Freezing one spin at a time: a lower bound for an acyclic C₁₃H₁₅ cation in the Hubbard model

The neutral parent is C₁₃H₁₅, with the SMILES [CH2]C(=C)C(C([CH2])=C)=C([CH2])C(=C)C=C. Its 13 carbons, numbered in that order, have one π orbital each, and the 12 bonds are 1–2–3, 4–5–6, 8–9, 10–11, 12–13, 2–4, 4–8, 5–7, 8–10 and 10–12. The Hamiltonian is H = −t Σ hᵢⱼ + U Σ nᵢ↑nᵢ↓, where hᵢⱼ = Σσ (c†ᵢσ cⱼσ + h.c.) hops along a bond. Here t = 1 and U = 6, so energies are in units of t.

We bound E₀, the lowest energy of this finite lattice model with 12 π electrons, from below using only 13×13 matrices.

Bounds are rounded outwards (lower ones down, upper ones up), unless marked “about”. Gaps and percentages come from the printed numbers.

The Hückel levels are ±2.299, ±1.806, ±1.414, ±1.071, ±0.550 and 0 (three times), so 12 free electrons leave an open shell, with two in the three orbitals at 0. Minimizing the one-body part and the interaction separately gives about −14.28. From above, the best determinant found, which breaks spin symmetry with |n↑ − n↓| up to 0.94, gives −4.831 and a matrix-product state of bond dimension 200 gives E₀ ≤ −6.372, a correlation energy of 1.541.

Every multiplet has a state with six electrons of each spin. Write H = H↑ + H↓, where H↑ has the up spins' one-body terms and half of the interaction. The down electrons don't move in H↑ (a Falicov–Kimball model), so its minimum is found by freezing them on six atoms, raising those by 3, and filling the lowest six levels. H↓ has the same minimum. There are 1,716 patterns, in 519 symmetry classes, and all were bounded in interval arithmetic in 0.04 s. These are the lowest eight and the highest two. A bond is cut if just one of its ends holds a frozen electron.

frozen on | equivalent patterns | bonds cut | moving electrons there | energy ≥
{1, 3, 4, 9, 10, 13} | 2 | 10 | 0.53 | −3.8719
{1, 3, 4, 6, 7, 9} | 1 | 8 | 0.45 | −3.8705
{1, 3, 4, 6, 7, 13} | 1 | 8 | 0.45 | −3.8536
{1, 3, 6, 7, 11, 12} | 1 | 7 | 0.47 | −3.8422
{1, 3, 6, 7, 10, 13} | 1 | 8 | 0.48 | −3.8278
{1, 3, 4, 5, 9, 13} | 2 | 8 | 0.51 | −3.8196
{1, 3, 6, 9, 10, 13} | 4 | 8 | 0.47 | −3.8091
{1, 3, 4, 6, 7, 12} | 1 | 9 | 0.48 | −3.7920
{2, 4, 5, 8, 10, 13} | 1 | 8 | not unique | −2.4292
{2, 4, 5, 8, 10, 12} | 1 | 7 | not unique | −2.2502

With {1, 3, 4, 9, 10, 13} frozen, the filled levels are −1.603, −1.060, −0.748, −0.360, −0.100 and 0, and the next is 1.238. Before rounding, the filled levels add up to the table's first energy, so E₀ ≥ 2×(−3.8719) = −7.7438. That closes 83% of the distance from −14.28 to the upper bound and leaves 89% of the correlation energy.

Nothing yet makes the frozen and the moving electrons share one density, as the two spins do at Sᶻ = 0 in any multiplet. Adding Σ wᵢ(nᵢ↑ − nᵢ↓) to H↑ and subtracting it from H↓ leaves H unchanged, and keeps the halves mirror images. A moving electron now pays wᵢ and a frozen one −wᵢ. The table gives mean densities per spin and atom for the pattern above, each rounded on its own, and tuned values of w, with w₁ = 0.

equivalent atoms | frozen | moving | trial state | w
1, 3, 6, 7 | 1/2 | 0.40 | 0.47 | 0
2, 5 | 0 | 0.67 | 0.44 | 0.15
4 | 1 | 0.12 | 0.37 | 0.07
8 | 0 | 0.84 | 0.43 | 0.15
9 | 1 | 0.06 | 0.46 | −0.01
10 | 1 | 0.15 | 0.48 | 0.13
11 | 0 | 0.94 | 0.49 | −0.02
12 | 0 | 0.88 | 0.50 | 0.09
13 | 1 | 0.07 | 0.50 | 0.01

lowest patterns now | bonds cut | filled levels' sum ≥ | Σw over the pattern | energy ≥
{1, 2, 5, 6, 8, 13} | 8 | −3.1992 | 0.46 | −3.6592
{1, 3, 4, 9, 10, 13} | 10 | −3.4587 | 0.2 | −3.6587
{1, 2, 8, 11, 12, 13} | 7 | −3.2780 | 0.38 | −3.6580
{1, 3, 4, 5, 9, 13} | 8 | −3.4337 | 0.22 | −3.6537
{1, 2, 5, 6, 8, 11} | 8 | −3.2233 | 0.43 | −3.6533
{1, 2, 8, 9, 11, 12} | 7 | −3.2923 | 0.36 | −3.6523

So E₀ ≥ 2×(−3.6592) = −7.3184, and the gap shrinks by 31%, to 61% of the correlation energy. For other U and electron numbers N the same steps give:

U | N | a lowest pattern at w = 0 | bonds cut | E₀ ≥ | with tuned w | E₀ ≤ (determinant)
−4 | 12 | {1, 3, 5, 8, 11, 12} | 11 | −31.578 | −31.399 | −29.223
0.5 | 12 | {1, 3, 4, 9, 10, 13} | 10 | −13.305 | −13.193 | −13.012
2 | 12 | {1, 3, 4, 9, 10, 13} | 10 | −11.029 | −10.658 | −9.424
4 | 12 | {1, 3, 4, 9, 10, 13} | 10 | −9.041 | −8.574 | −6.385
8 | 12 | {1, 3, 4, 6, 7, 9} | 8 | −6.997 | −6.502 | −3.995
16 | 12 | {1, 3, 6, 7, 11, 12} | 7 | −5.570 | −5.083 | −2.873
6 | 10 | {1, 3, 6, 7, 9} | 5 | −10.689 | −9.220 | −6.546
6 | 14 | {1, 2, 3, 5, 8, 11, 12} | 10 | −1.744 | −1.319 | 1.169